Grand potential of free fermions on a two-dimensional net with coordination 5, 6 and 7 at T = 1

The infinite net has sites A, B and C in each cell (r₁,r₂). The bonds are A–B, A–B(0,−1), A–B(0,1), A–C, A–C(0,−1), B–B(0,1), B–C(−1,−1), B–C(−1,1), C–C(0,1) and their translates, where a bare letter means cell 0. Spinless fermions hop with the one-particle matrix h, whose elements are −1 on every bond, at zero chemical potential. With Boltzmann's constant 1, bound W = −T ln 2 − Ω, where Ω is the grand potential per site.

Bounds are rounded outwards (lower ones down, upper ones up), and the gaps between them come from the printed numbers.

Over h's eigenvalues ε, Ω = ⟨ε⟩/2 − T⟨ln 2cosh(ε/2T)⟩. So W is the mean of g(x) = ln cosh((1/2)√x) over the spectrum of x = h². As a sum of T ln(1 + x/ν²) over Matsubara frequencies ν, g has derivatives of alternating sign. The absolute entries of h map the site weights (4, 5, 4) to (23, 30, 26), at most 13/2 times as much, so x ≤ 169/4.

Summing the squares in a row of hᵏ gives the diagonal of h²ᵏ.
At A, h²: 5×1² = 5; h⁴: 5² + 2×3² + 2×2² + 18×1² = 69; h⁶: 3×15² + 2×12² + 9×6² + 3×4² + 10×3² + 12×2² + 6×1² = 1479.
At B, h²: 7×1² = 7; h⁴: 7² + 4² + 2×3² + 7×2² + 10×1² = 121; h⁶: 2×20² + 2×18² + 3×15² + 8² + 7×6² + 2×5² + 6×4² + 8×3² + 10×2² + 4×1² = 2701.
At C, h²: 6×1² = 6; h⁴: 6² + 4² + 7×2² + 12×1² = 92; h⁶: 2×18² + 2×16² + 2×12² + 7×6² + 2×5² + 6×4² + 8×3² + 12×2² + 4×1² = 1970.

For k = 0, 1, …, the moments mₖ = ⟨xᵏ⟩ begin 1, 6, 94, 2050, 159370/3, 4555888/3, 46051686, 1449851612. The means of (169/4 − x)xᵏ begin 145/4, 319/2, 3843/2, 200935/6, 1451663/2, 54331210/3.

A Gauss, Radau or Lobatto rule replaces the spectrum by a few weighted nodes with the same moments up to order K, fixing none, one or both ends of x's range as nodes. The others are the roots of a polynomial that is orthogonal under the weight which vanishes at those ends. The rule integrates a Hermite interpolant of g, whose remainder has one sign, so rules with a node at 0 give lower bounds and the others upper bounds.
K = 1: Lobatto gives (145/169) g(0) + (24/169) g(169/4), so W ≥ 0.363.
   Gauss gives g(6), so W ≤ 0.615.
K = 2: Radau gives (29/47) g(0) + (18/47) g(47/3), so W ≥ 0.499.
   Radau gives (725/757) g(22/5) + (32/757) g(169/4) ≈ 0.452 + 0.108, so W ≤ 0.560.
K = 3: Lobatto gives 0.5446 g(0) + 0.43836 g(3843/319) + 0.01702 g(169/4) ≈ 0 + 0.4703 + 0.0435, so W ≥ 0.513.
   Gauss, from the roots of 29x² − 743x + 1732, gives 0.83330 g(2.5937) + 0.16670 g(23.027) ≈ 0.245 + 0.286, so W ≤ 0.531.
K = 4: Radau, from the roots of 1299x² − 47265x + 296660, gives 0.4557 g(0) + 0.46483 g(8.0635) + 0.07951 g(28.32) ≈ 0 + 0.3642 + 0.1568, so W ≥ 0.5210.
   Radau, from the roots of 1061139x² − 21780073x + 39584636, gives 0.77071 g(2.0154) + 0.22075 g(18.510) + 0.008535 g(169/4) ≈ 0.17976 + 0.32483 + 0.02184, so W ≤ 0.5265.
K = 5: Lobatto, from the roots of x² − 31.17615x + 165.6163, gives 0.4219 g(0) + 0.464457 g(6.79195) + 0.109367 g(24.3842) + 0.004227 g(169/4) ≈ 0 + 0.31636 + 0.19500 + 0.01081, so W ≥ 0.5221.
   Gauss, from the roots of 811056x³ − 36540963x² + 365342441x − 419868924, gives 0.6660 g(1.318) + 0.284965 g(12.6273) + 0.048987 g(31.108) ≈ 0.10418 + 0.31683 + 0.10284, so W ≤ 0.5239.

Gaps are relative to the last row's midpoint, W ≈ 0.523, and some odd K are skipped.
K | W ≥ | W ≤ | gap/W
6 | 0.52293 | 0.52348 | 0.11%
7 | 0.52304 | 0.52322 | 0.034%
8 | 0.523118 | 0.523178 | 0.011%
10 | 0.5231413 | 0.5231479 | 0.0013%
12 | 0.52314399 | 0.52314476 | 0.00015%
13 | 0.52314418 | 0.52314446 | 5.4×10⁻⁵%
These rules and 20 exact moments took 0.2 s. The high-temperature series begins 3/4 − 47/96 + 205/288 − 270929/193536 ≈ −0.4277, with growing terms from the second on. Over a range of T, K = 8 gives:
T | W ≥ | W ≤
4 | 0.180470 | 0.180471
2 | 0.329015 | 0.329016
1 | 0.523118 | 0.523178
1/2 | 0.6996 | 0.7028
1/4 | 0.813 | 0.835

The derivatives of ½√x tanh(√x/2T) and of √x alternate too. At K = 13, the first gives the energy −0.8075329 ≤ ⟨H − μN⟩ ≤ −0.8075291 per site, hence for the entropy s = (⟨H − μN⟩ − Ω)/T, 0.4087584 ≤ s ≤ 0.4087626. The second gives −0.990 ≤ Ω ≤ −0.957 at T = 0.